Two qubits with antisymmetric exchange, and one mode with transverse coupling

With Pauli matrices X, Y, Z and an untruncated oscillator a, in units of a's quantum,
H = −0.5(X₁Z₂ − Z₁X₂) + a†a + 0.6X₁(a + a†).
Bound the ground energy E from below, by sums of squares and by constraints on the ground state's moments.

Bounds are rounded outwards (lower ones down, upper ones up). Gaps and percentages come from the printed numbers, unless stated otherwise.

H is real and commutes with X₁Z₂ and Y₁Y₂(−1)^(a†a). A Ritz state with up to 8 quanta gives E ≤ −1.19761529, which is S ≈ 0.198 below the uncoupled level at −1.000. Dropping the square A†A with A = 0.6X₁ + a leaves −0.36 − 0.5(X₁Z₂ − Z₁X₂), so E ≥ −1.3600, a gap of 0.82 S.

Any other squares A†A may be dropped too, if what remains acts on the qubits alone. Letting A combine a, a† and qubit operators of the same symmetry gives −1.2164, closing 88% of that gap. Further terms in A, the best pair first, with the runners-up in brackets:
Y₁Y₂a and Y₁Y₂a†: −1.1995, 99% closed (in their place, the pair with Z₁X₂a would reach about −1.1995 and that with X₁Z₂a −1.2164).

Pruned and rounded, such a certificate is H = R + Σ Qᵢⱼvᵢ†vⱼ, with Q positive semidefinite and given by its lower triangle:
v = (X₁, iZ₁Y₂, a, a†, Y₁Y₂a, Y₁Y₂a†),
Q = [0.329; 0.271, 0.329; 0.235, 0.065, 0.479; 0.065, 0.065, 0, 0.021; −0.065, −0.235, 0.021, 0, 0.479; −0.065, −0.065, 0, −0.021, 0, 0.021].
Expanding reproduces H's terms with oscillators, here up to adjoints:
X₁a: 0.235 + 0.065 + 0.235 + 0.065 = 0.6
a†a: 0.479 + 0.021 + 0.479 + 0.021 = 1
iZ₁Y₂a: −0.065 + 0.065 − 0.065 + 0.065 = 0
Y₁Y₂a†a: 2·0.021 − 2·0.021 = 0
What remains is R = −0.7 − 0.5(X₁Z₂ + Y₁Y₂ − Z₁X₂), whose lowest eigenvalue gives E ≥ −1.2. This short version closes 99% of the first gap.

Allowing every A that is linear in the oscillator is the same as minimizing ⟨H⟩ over moments of degree 2 with all ⟨A†A⟩ ≥ 0, and gives −1.1995. An eigenstate also has ⟨[H, O]⟩ = 0, which that optimum violates. Of the most violated cases, these four gain most, with shares from unrounded bounds:
[H, Z₂a] = −0.6X₁Z₂ − Z₂a − iZ₁Y₂a has the mean 0.011. Imposed alone, it closes 4.5% of what is left.
[H, X₁a] = −0.6 − X₁a + iY₁X₂a has the mean 0.011. Imposed alone, it closes 4.5% of what is left.
[H, iY₁X₂a] = −0.6Z₁X₂ + X₁a − iY₁X₂a − 1.2(Z₁X₂a² + Z₁X₂a†a) has the mean 0.011. Imposed alone, it closes 1.2% of what is left.
[H, iZ₁Y₂a] = 0.6Y₁Y₂ − Z₂a − iZ₁Y₂a + 1.2(Y₁Y₂a² + Y₁Y₂a†a) has the mean −0.011. Imposed alone, it closes 1.2% of what is left.
A ground state has ⟨O†[H, O]⟩ ≥ 0 as well, since O cannot lower its energy. One case limits the fourth moment:
O = a²: ⟨1.2X₁a†²a + 2a†²a²⟩ ≤ 0.

In the table O runs over the products whose commutator fits the degree, and ⟨Oᵢ†[H, Oⱼ]⟩ is a positive matrix.
constraints | moments | lower bound | gap/S | time
degree 2: squares | 15 | −1.1995 | 0.0095 | 10 ms
and [H, O] | 15 | −1.1989 | 0.0065 | 10 ms
and O†[H, O] | 15 | −1.1989 | 0.0065 | 30 ms
degree 4: squares alone | 35 | −1.1995 | 0.0095 | 30 ms
and O†[H, O] for O = a² | 35 | −1.197627 | 5.9e-5 | 20 ms
and [H, O] | 35 | −1.1976238 | 4.3e-5 | 30 ms
and O†[H, O] | 35 | −1.19761532* | 1.5e-7 | 70 ms
*Proved, but the solver was too inaccurate to tell whether these constraints give more.
Squares of degree 4 alone gain nothing, as their quartic terms cannot cancel. The solver's residuals are bounded with the ground state's ‖aᵏψ‖ ≤ 0.6ᵏ, which follows from taking those powers for O. Maximizing ⟨H⟩ under the last row's constraints gives E ≤ −1.1976152 with no trial state.

With ⟨H⟩ held below the Ritz bound, the sixth row encloses these moments of the equal mixture of ground states:
moment | first row's optimum (uncertified) | proved
⟨X₁Z₂⟩ | 1.000 | [0.9999, 1.0000]
⟨Z₁X₂⟩ | −0.802 | [−0.8055, −0.8054]
⟨X₁a⟩ | −0.370 | [−0.3610, −0.3609]
⟨a²⟩ | 0.222 | [0.2165, 0.2166]
⟨a†a⟩ | 0.146 | [0.1382, 0.1383]